The one-dimensional soft-Coulomb model of H₅⁺

Four electrons on a continuous line repel by w(r) = 1/√(r² + 2.25), in atomic units. Fixed nuclei of charges 1, 1, 1, 1 and 1 at x = −3, −1.5, 0, 1.5 and 3 attract each with v(x) = −1/√((x + 3)² + 2.25) − 1/√((x + 1.5)² + 2.25) − 1/√(x² + 2.25) − 1/√((x − 1.5)² + 2.25) − 1/√((x − 3)² + 2.25). E is the lowest singlet, and E′ the lowest triplet. Nuclear repulsion is not included.

Bounds, including those on v, orbital energies and Onsager's cost, are rounded outwards (lower ones down, upper ones up). Gaps and the percentage recovered come from the printed numbers.

Cutting the line at ±14 with Neumann conditions can only lower E, and v ≥ −0.364 outside. With one, two, three or four electrons out there, their repulsion dropped and the rest bounded as below, the energy is at least −4.726 − 0.364 = −5.090, −3.659 − 2 × 0.364 = −4.387, −2.061 − 3 × 0.364 = −3.153 or −4 × 0.364 = −1.456. So a lower bound for |x| < 14 holds on the whole line, up to −5.090.

At the nuclei, v(0) = −1/√11.25 − 1/√4.5 − 2/3 − 1/√4.5 − 1/√11.25 = −2.206, v(1.5) = −1/√22.5 − 1/√11.25 − 1/√4.5 − 2/3 − 1/√4.5 = −2.118 and v(3) = −1/√38.25 − 1/√22.5 − 1/√11.25 − 1/√4.5 − 2/3 = −1.809. Inside the cuts, orbitals 1 to 6 have energies of at least −2.061, −1.765, −1.457, −1.162, −0.911, −0.721. Dropping w gives E ≥ −2 × 2.061 − 2 × 1.765 = −7.652.

Onsager: w is positive definite, so the four electrons with countercharges 0.8, 0.7, 0.7, 0.7 and 0.8 at −3, −1.5, 0, 1.5 and 3 have energy ≥ 0, self-terms included. In place of their repulsion, v becomes −0.2/√((x + 3)² + 2.25) − 0.3/√((x + 1.5)² + 2.25) − 0.3/√(x² + 2.25) − 0.3/√((x − 1.5)² + 2.25) − 0.2/√((x − 3)² + 2.25), at a cost of ½(4 + 0.8² + 0.7² + 0.7² + 0.7² + 0.8²)w(0) + 2.1w(1.5) + 1.61w(3) + 1.12w(4.5) + 0.64w(6) ≤ 4.060. The new levels inside the cuts give E ≥ −2 × 0.515 − 2 × 0.348 − 4.060 = −5.786, recovering 84% of w's effect (about 2.22).

A preliminary trial state gives E ≤ −5.43. Bazley's inequality w ≥ P[P(w + c)⁻¹P]⁻¹P − c holds for any projection P and shift c > 0. If P keeps the orbital products with energy under the cutoff −5.43 + 6c, all others stay at or above −5.43, and a finite matrix gives the bound. Projected singly, the pairs in the orbitals (1,1,2,2), even or odd under exchange, would trade means for harmonic means:
pair | number | ⟨w⟩ | 1/⟨1/(w + 0.02)⟩ − 0.02
(1,1) even | 1 | 0.494 | 0.451
(1,2) odd | 3 | 0.415 − 0.083 ≈ 0.332 | 0.302
(1,2) even | 1 | 0.415 + 0.083 ≈ 0.498 | 0.455
(2,2) even | 1 | 0.400 | 0.324
First order is about −7.652 + 0.494 + 3 × 0.332 + 0.498 + 0.400 ≈ −5.264. The cutoff −5.31 keeps 128 singlets and gives −5.438. The best trial state's main configurations in the first eight orbitals have these uncertified weights.
orbitals | energy | in that matrix's lowest state | in the best trial state
(1,1,2,2) | −2 × 2.061 − 2 × 1.765 = −7.652 | 0.7295 | 0.7272
(1,1,2,4) | −2 × 2.061 − 1.765 − 1.162 = −7.049 | 0.1321 | 0.1330
(1,2,2,3) | −2.061 − 2 × 1.765 − 1.457 = −7.048 | 0.1059 | 0.1062
(1,1,3,3) | −2 × 2.061 − 2 × 1.457 = −7.036 | 0.0184 | 0.0186
(1,2,3,4) | −2.061 − 1.765 − 1.457 − 1.162 = −6.445 | 0.0033 | 0.0034
(1,1,2,6) | −2 × 2.061 − 1.765 − 0.721 = −6.608 | 0.0019 | 0.0019
(1,2,2,5) | −2.061 − 2 × 1.765 − 0.911 = −6.502 | 0.0019 | 0.0019
all others | – | 0.0070 | 0.0078

Rayleigh–Ritz with walls at ±14 gives upper bounds, and gaps are relative to w's effect, 2.22.
c | cutoff | Neumann states | lower | upper | gap | time
0.02 | −5.31 | 128 | −5.4378 | −5.4338 | 0.18% | 80 ms
0.15 | −4.53 | 395 | −5.4353 | −5.4341 | 0.054% | 0.17 s
0.3 | −3.63 | 1121 | −5.43467 | −5.43430 | 0.017% | 0.71 s
With fewer states, Neumann cuts at ±5 give −5.499 inside but only −5.917 outside, and walls there give −5.365. Neumann cuts at ±8 give −5.436 inside and −5.385 outside, and walls there give −5.433. Altogether −5.43467 ≤ E ≤ −5.43430.

The same method encloses the other state.
state | bound without w (inside the cuts) | main orbitals and weight | lower | upper | minus E
lowest triplet | −7.344 | (1,1,2,3), 74% | −5.27042 | −5.26957 | [0.16388, 0.16510]

Moving the five nuclei gives:
spacings | nuclear repulsion | that plus E | E′ − E
0.5, 0.5, 0.5, 0.5 | 4w(0.5) + 3w(1) + 2w(1.5) + w(2) = 5.5367 | [−1.05349, −1.05266] | [0.24939, 0.25202]
1, 1, 1, 1 | 4w(1) + 3w(2) + 2w(3) + w(4) = 4.2492 | [−1.7738, −1.7726] | [0.2223, 0.2248]
1.5, 1.5, 1.5, 1.5 | 4w(1.5) + 3w(3) + 2w(4.5) + w(6) = 3.363373 | [−2.07130, −2.07092] | [0.16388, 0.16510]
2, 2, 2, 2 | 4w(2) + 3w(4) + 2w(6) + w(8) = 2.7485 | [−2.17618, −2.17537] | [0.10836, 0.11077]
3, 3, 3, 3 | 4w(3) + 3w(6) + 2w(9) + w(12) = 1.9795 | [−2.1775, −2.1763] | [0.0419, 0.0445]
The total falls at each step outwards.